Quantum free energy of a double well coupled linearly to an oscillator at T = 1/2

With ħ and Boltzmann's constant 1, H = (p_x² + p_y²)/2 + V on the whole plane, and V = −x² + 2(−(1/2)x + y)² + (1/4)x⁴. Bound F = −T ln Z, where Z = tr e^(−H/T).

Bounds are rounded outwards (lower ones down, upper ones up), and the gaps between them come from the printed numbers, unless stated otherwise.

Expanded, V = (1/4)x⁴ − (1/2)x² − 2xy + 2y².

Take a Gaussian state centred at 0 with covariances [13/15, 2/5; 2/5, 7/15] in position and [28/37, −10/37; −10/37, 38/37] in momentum. By Wick, ⟨x⁴⟩ ≈ 2.25333, ⟨x²⟩ ≈ 0.8666667, ⟨xy⟩ ≈ 0.4000 and ⟨y²⟩ ≈ 0.4666667, so ⟨H⟩ ≈ 0.891892 + 0.563333 − 0.433333 − 0.800000 + 0.933333 ≈ 1.15523. The covariances' product has eigenvalues (n + ½)² = (255 − 49√5)/555, (255 + 49√5)/555, and those Bose occupations give the entropy S = Σ[(n + 1)ln(n + 1) − n ln n] ≈ 0.78219. Any state has ⟨H⟩ − TS ≥ F (Gibbs–Bogoliubov), so F ≤ 0.7642.

Oscillator states |n,m⟩ of frequencies 7/4 and 2 about (1, 1/2) have ⟨H⟩ = (6/49)n² + (615/392)n + 2m + 811/784, whose lowest values are 1.034, 2.726, 3.034, 4.662, 4.726, 5.034. By Peierls's inequality their Boltzmann factors sum to at most Z, so all those with n, m ≤ 17 together give F ≤ 1.0082.

From below, V = (5/8)x² − 2xy + 2y² − 81/64 + P with P = (1/4)(x² − 9/4)² ≥ 0. Dropping P lowers every level, and leaves a harmonic well with floor −81/64, Hessian [5/4, −2; −2, 4] and ω² = (21 − √377)/8, (21 + √377)/8. The floor plus Σ T ln(2 sinh(ω/2T)), about −1.2656 − 0.0420 + 1.1182, gives F ≥ −0.1894.

Golden–Thompson, tr e^(A+B) ≤ tr e^A e^B, puts F above its classical value: Z ≤ (T/2π) ∫e^(−V/T). The first factor is 0.07958, and interval arithmetic puts the integral at most 13.068, so F ≥ −0.0196.

Jensen's inequality for paths about their centroid (Feynman–Hibbs) smears V with variance 1/(12T) = 1/6 into (1/4)x⁴ − (1/4)x² − 2xy + 2y² + 13/48. The same formula then bounds Z from below, with an integral of at least 3.649, so F ≤ 0.6183.

Another split, picked for its gap in a larger basis, is V = 2x² − 2xy + 2y² − 25/4 + P with P = (1/4)(x² − 5)². Now keep P, and let Π project on the harmonic well's states of few quanta. The levels of ΠHΠ bound F from above. Replacing P by the smaller PΠ(ΠPΠ)⁻¹ΠP (Bazley–Fox) bounds it from below, and changes only finitely many harmonic levels, so the rest sum exactly. Gaps are relative to the estimated mean energy above V's minimum, Δ ≈ 1.99.
quanta | states | F ≥ | F ≤ | gap/Δ | time
1 | 3 | −1.655 | 1.126 | 140% | <0.01 s
2 | 6 | −0.451 | 0.808 | 63% | <0.01 s
4 | 15 | 0.498 | 0.567 | 3.5% | <0.01 s
6 | 28 | 0.5303 | 0.5344 | 0.21% | 0.01 s
8 | 45 | 0.53108 | 0.53206 | 0.049% | 0.02 s
12 | 91 | 0.531262 | 0.531280 | 0.00090% | 0.04 s
16 | 153 | 0.5312649 | 0.5312653 | 2.0×10⁻⁵% | 0.08 s
With 28 states the first levels lie in [0.792, 0.796], [1.070, 1.075], [2.03, 2.05], [2.79, 2.84], [3.27, 3.31], [3.364, 3.374]. With the first split, 45 states would leave an unrounded gap of 3.3% of Δ. That split's harmonic bound beats the first row's lower bound.

These are the bounds on F over a range of temperatures, with each simple method's parameters chosen anew.
T | harmonic: F ≥ | classical: F ≥ | 153 states | Gaussian: F ≤ | Peierls: F ≤ | Hibbs: F ≤
1 | −0.996 | −0.415 | [−0.104, −0.103] | 0.189 | 0.570 | −0.087
1/2 | −0.190 | −0.020 | [0.531, 0.532] | 0.765 | 1.009 | 0.619
1/4 | 0.066 | −0.151 | [0.720, 0.721] | 0.903 | 1.029 | 1.087
1/8 | 0.146 | −0.398 | [0.780, 0.781] | 0.930 | 1.030 | 1.873